Nucleation of superconductivity at a surface in a reversing magnetic field

The linearized Ginzburg–Landau operator H = −∂²/∂x² + (−i∂/∂y − A(x))² acts in the continuum half-plane, with ∂ψ/∂x = 0 at x = 0. The field B = A′ is 1 for 0 < x < 2, −2 for 2 < x < 2.5 and 1 for x > 2.5, and A(0) = 0. Enclose E, the bottom of the spectrum.

Bounds are rounded outwards (lower ones down, upper ones up), and the least values of G and the parabolas' minima are rounded down. Gaps come from the printed numbers.

Here A = x, −2x + 6 and x − 1.5 in turn. For ψ = e^(iky)f(x), the potential for f is (A − k)², with lowest level E(k).

From above, take f = 45 + 8x − 4x² on 0 < x < 4.5, and 0 elsewhere.
x | ∫f² | ∫f′² | ∫Af² | ∫A²f²
0 to 2 | 68206/15 | 128/3 | 68206/15 | 629528/105
2 to 2.5 | 13669/15 | 152/3 | 27693/20 | 76278/35
2.5 to 4.5 | 19456/15 | 2528/3 | 30272/15 | 352384/105
The best k is ⟨A⟩ ≈ 1.1768, with energy 0.1386 + 1.7069 − 1.3849, so E ≤ 0.461.

At k = 1.2, for any continuous F, expanding ∫(f′ + Ff)² ≥ 0 bounds E(k) by the least of G = F′ − F² + (A − 1.2)².
x | F | G | least
0 to 0.25 | −0.56x | 0.88 − 2.4x + 0.6864x² | 0.322
0.25 to 0.5 | −0.11 − 0.12x | 1.3079 − 2.4264x + 0.9856x² | 0.341
0.5 to 0.75 | −0.23 + 0.12x | 1.5071 − 2.3448x + 0.9856x² | 0.302
0.75 to 1 | −0.35 + 0.28x | 1.5975 − 2.204x + 0.9216x² | 0.315
1 to 1.25 | −0.39 + 0.32x | 1.6079 − 2.1504x + 0.8976x² | 0.319
1.25 to 1.5 | −0.39 + 0.32x | 1.6079 − 2.1504x + 0.8976x² | 0.322
1.5 to 1.75 | −0.27 + 0.24x | 1.6071 − 2.2704x + 0.9424x² | 0.321
1.75 to 2 | 0.08 + 0.04x | 1.4736 − 2.4064x + 0.9984x² | 0.320
2 to 2.25 | −0.4 + 0.28x | 23.16 − 18.976x + 3.9216x² | 0.317
2.25 to 2.5 | −0.67 + 0.4x | 22.9911 − 18.664x + 3.84x² | 0.312
2.5 to 2.75 | −0.97 + 0.52x | 6.8691 − 4.3912x + 0.7296x² | 0.310
2.75 to 3 | −1.19 + 0.6x | 6.4739 − 3.972x + 0.64x² | 0.317
3 to 3.25 | −1.19 + 0.6x | 6.4739 − 3.972x + 0.64x² | 0.311
3.25 to 3.5 | −1.19 + 0.6x | 6.4739 − 3.972x + 0.64x² | 0.324
above 3.5 | −2.24 + 0.9x | 3.1724 − 1.368x + 0.19x² | 0.710
The boundary term has the right sign, as F(0) = 0 ≥ 0, so E(1.2) ≥ 0.302, against an uncertified estimate of 0.431.

Outside −2.5 ≤ k ≤ 4.5, |A − k| ≥ 2.5 for 0 ≤ x ≤ 2.5. Any zero of A − k then has 2.5 magnetic lengths of uniform field on each side. Cut out with Neumann ends, that oscillator starts above 0.98|B|, and the potential is higher everywhere else, so E(k) ≥ 0.98. In between, E(k) − k² is a minimum of functions linear in k, so it's concave and lies above its chords. Fine step potentials bound E(k) at each node:
k | E(k) ≥ | parabola below E back to the last node (rounded) | its minimum
−2.5 | 9.465 | – | –
0.3 | 0.695 | k² − 0.9321k + 0.8846 | 0.695 at 0.3
0.8 | 0.474 | k² − 1.5420k + 1.0676 | 0.473 at 0.77
1 | 0.443 | k² − 1.9550k + 1.3980 | 0.442 at 0.98
1.13 | 0.433 | k² − 2.2069k + 1.6499 | 0.432 at 1.10
1.2 | 0.431 | k² − 2.3586k + 1.8213 | 0.430 at 1.179
1.28 | 0.431 | k² − 2.4800k + 1.9670 | 0.429 at 1.240
1.4 | 0.440 | k² − 2.6050k + 2.1270 | 0.430 at 1.30
1.5 | 0.455 | k² − 2.7500k + 2.3300 | 0.440 at 1.4
2 | 0.653 | k² − 3.1040k + 2.8610 | 0.452 at 1.55
3.2 | 0.995 | k² − 4.9150k + 6.4830 | 0.443 at 2.46
4.5 | 0.999 | k² − 7.6969k + 15.3852 | 0.574 at 3.85
The weakest stretch, 1.2 to 1.28, gives E ≥ 0.429.

Finite elements at k = 1.225 give E ≤ 0.43108. Adding nodes where the bound is weakest, with each E(k) bounded to five places:
nodes | weakest k | lower | gap/max abs(B) | seconds
2 | 1.60 | −7.4 | 3.9 | 0.6
4 | 3.18 | −0.8 | 0.62 | 1
7 | 1.20 | 0.401 | 0.015 | 2
11 | 1.13 | 0.4262 | 0.0024 | 2
16 | 1.25 | 0.43096 | 6.0e-5 | 3
With 16 nodes, the parabolas stay above the unrounded upper bound outside [1.2, 1.28], so any minimizing k lies there.

At k = 1.225, ⟨x⟩ ≈ 1.63, ⟨(A − k)²⟩ ≈ 0.299 and E″ ≈ 0.54, and the regions hold 0.6512, 0.1491 and 0.1997 of the state (uncertified). The band dips at least 0.568 below the bulk Landau level 1.